Adsorption–desorption dynamics of a lattice gas with excluded distances

Each site of an infinite chain is empty (0) or holds a particle (1). There may be no pair of particles at distance 2. A configuration's weight has a factor 6 for each particle and 1/2 for each pair of particles at distance 1. A particle leaves at rate 1, and an empty site fills at the rate new weight/old weight. Bound the generator's gap Δ in equilibrium.

All bounds are rounded outwards (lower ones down, upper ones up). The percentage width comes from the printed bounds, as does the percentage after “at least”, which is rounded down.

Minus the generator is H = Σhᵢ, where hᵢ flips site i (the dot), and is a projector times the sum g of its two rates:
context | 0 → 1 | 1 → 0 | g
00·00 | 6 | 1 | 7
00·10 01·00 | 3 | 1 | 4
Elsewhere its value is forced.
The moves connect all fillings of 3 or more sites, so only constants are invariant.

Path coupling gives Δ ≥ κ if a one-site difference between two copies always heals faster, by κ, than it spreads. It spreads to a neighbour at the difference of that neighbour's two flip rates. The worst contexts, one for each net rate:
context | healing rate | spreading rates at offsets −2,−1,1,2 | net
0100·0011 | 7 | 3, 0, 0, 0 | 4
0001·0001 | 4 | 3, 0, 0, 0 | 1
0000·0011 | 7 | 6, 3, 0, 0 | −2
0000·0001 | 7 | 6, 3, 3, 0 | −5
0000·0000 | 7 | 6, 3, 3, 6 | −11
So it fails.

On 2 free sites (in parentheses) between fixed ones, the nonzero blocks of H are
00(00,01,10,11)00: [[12,−6,−6,0], [−1,4,0,−3], [−1,0,4,−3], [0,−1,−1,2]], characteristic polynomial x(x − 4)(x² − 18x + 62), eigenvalues 0, 4, 9 − √19, 9 + √19
00(00,10)01 (and 1 more with this spectrum): [[6,−6], [−1,1]], eigenvalues 0, 7
00(00,01)10 (and 3 more with this spectrum): [[3,−3], [−1,1]], eigenvalues 0, 4

On 3 free sites, the nonzero blocks of H are
00(000,001,010,011,100,110)00: [[18,−6,−6,0,−6,0], [−1,4,0,−3,0,0], [−1,0,7,−3,0,−3], [0,−1,−1,2,0,0], [−1,0,0,0,4,−3], [0,0,−1,0,−1,2]], characteristic polynomial x(x − 1)(x − 5)(x³ − 31x² + 257x − 605), eigenvalues 0, 1, 4.17, 5, 7.52, …
00(000,010,100,110)01 (and 1 more with this spectrum): [[12,−6,−6,0], [−1,4,0,−3], [−1,0,4,−3], [0,−1,−1,2]], characteristic polynomial x(x − 4)(x² − 18x + 62), eigenvalues 0, 4, 9 − √19, 9 + √19
00(000,001,100)10 (and 1 more with this spectrum): [[9,−3,−6], [−1,1,0], [−1,0,1]], eigenvalues 0, 1, 10
00(000,100)11 (and 2 more with this spectrum): [[6,−6], [−1,1]], eigenvalues 0, 7
01(000,100)01 (and 3 more with this spectrum): [[3,−3], [−1,1]], eigenvalues 0, 4
01(000,001,100)10: [[6,−3,−3], [−1,1,0], [−1,0,1]], eigenvalues 0, 1, 7

The transfer matrix on 00, 01, 10, 11 is [[1,6,0,0], [0,0,1,3], [1,0,0,0], [0,0,1,0]]. From x⁴ − x³ − 6x − 18 = 0 its top eigenvalue is 2.714, with left vector (1, 2.210, 1.714, 2.443) and right (1, 0.2857, 0.3684, 0.1357). Unrounded, these give P(000) = 0.142, P(001) = 0.243, P(010) = 0.116, P(011) = 0.128, P(100) = 0.243, P(110) = 0.128.

Upper bounds. A test function Σₓe^(ikx)uₓ gives Δ ≤ f/S, its Dirichlet form over its variance, per site. Below, [w] is 1 where the string w occurs and 0 elsewhere. For u = [0] at k = π/2, f sums probability × rate × |change|² over one direction of each move that contributes: (1→0) 0.371 × 1 × 1. S is the Fourier sum of the covariances at all distances, and both come from unrounded values. The best few distinct bounds from each length of string, with k the best multiple of π/2 or π/3 for each u:
u | mean | covariance at distance 0, 1, … | k | S | f | Δ ≤
[0] | 0.629 | 0.233, −0.0100, −0.138 | π/2 | 0.883 | 0.371 | 0.421
[00] | 0.385 | 0.237, −0.00655, −0.0962 | π/2 | 0.756 | 0.487 | 0.645
[01] | 0.243 | 0.184, −0.0592, −0.0592 | π/2 | 0.5045 | 0.3712 | 0.736
[001] | 0.243 | 0.184, −0.0592, −0.0592 | π/2 | 0.5045 | 0.3712 | 0.736
[011] | 0.128 | 0.111, −0.0163, −0.0163 | π/2 | 0.2533 | 0.2556 | 1.01
[0011] | 0.128 | 0.111, −0.0163, −0.0163, −0.0163 | π/2 | 0.2533 | 0.2556 | 1.01
Optimizing u on 3, 4, 5, 7, 9 sites (2, 3, 6, 15, 40 parameters, 0.07 s) gives Δ ≤ 0.409, 0.406, 0.3191, 0.3174, 0.3173 at k = 25π/48.

Lower bounds. Let εₘ be the least nonzero level of m consecutive terms with the worst fixed boundary. Terms more than 2 apart commute, so their products are ≥ 0, and ‖h‖ ≤ 7. Squaring the block and adding its translates, as Knabe did, then gives Δ ≥ (mεₘ − 2² × 7)/(m − 2), which no length below makes positive. More flexibly, a semidefinite program makes Σᵢⱼhᵢhⱼ/(m − |i − j|) − γΣhᵢ/m + Y⊗1 − 1⊗Y ≥ 0 on the block, where Y acts on the excited states of m − 1 terms, within each class of strings that they connect. Over all translates Y cancels and only distant products are missing, so H² ≥ γH and Δ ≥ γ.
m | largest matrix | εₘ ≥ | that boundary | unknowns in Y | γ | seconds
3 | 6 | 1 | 00…00 | 12 | fails (≈ −3.0) | 0.02
4 | 9 | 0.8520 | 00…00 | 43 | fails (≈ −2.8) | 0.04
5 | 15 | 0.6456 | 01…10 | 130 | fails (≈ −0.18) | 0.06
6 | 25 | 0.6524 | 00…10 | 371 | fails (≈ −0.10) | 0.09
7 | 40 | 0.6076 | 01…10 | 1020 | 0.297 | 0.6
8 | 64 | 0.5718 | 00…00 | 2754 | 0.3077 | 6
9 | 104 | 0.4997 | 01…10 | 7344 | 0.3106 | 73

What mattered at m = 7. Each version of that inequality is limited by a worst block state (uncertified), whose products at distance 0, 1, … add up to about the best γ, in units of its energy. With Y = 0 it has ≈0, 11, 25, 28, 25, 11, ≈0% of its energy on successive terms (averaged over degenerate states), whereas Y forces equal shares.
version | % of its energy in the leading contexts | products by distance | γ
Y = 0 | 00·00: 40, 00·10: 30, 01·00: 30 | 5.204, −0.200, −5.842, 0.051, ≈0, ≈0, ≈0 | none
no products beyond distance 2 | 00·10: 35, 01·00: 35, 00·00: 30 | 4.917, −0.090, −5.991 | none
full | 00·10: 35, 01·00: 35, 00·00: 30 | 4.878, −0.090, −5.104, 0.035, 0.575, 0.003, 0.001 | 0.297

So 0.3106 ≤ Δ ≤ 0.3173, a width of 2.1% of the upper bound. The level ε₉ exceeds Δ by at least 57%.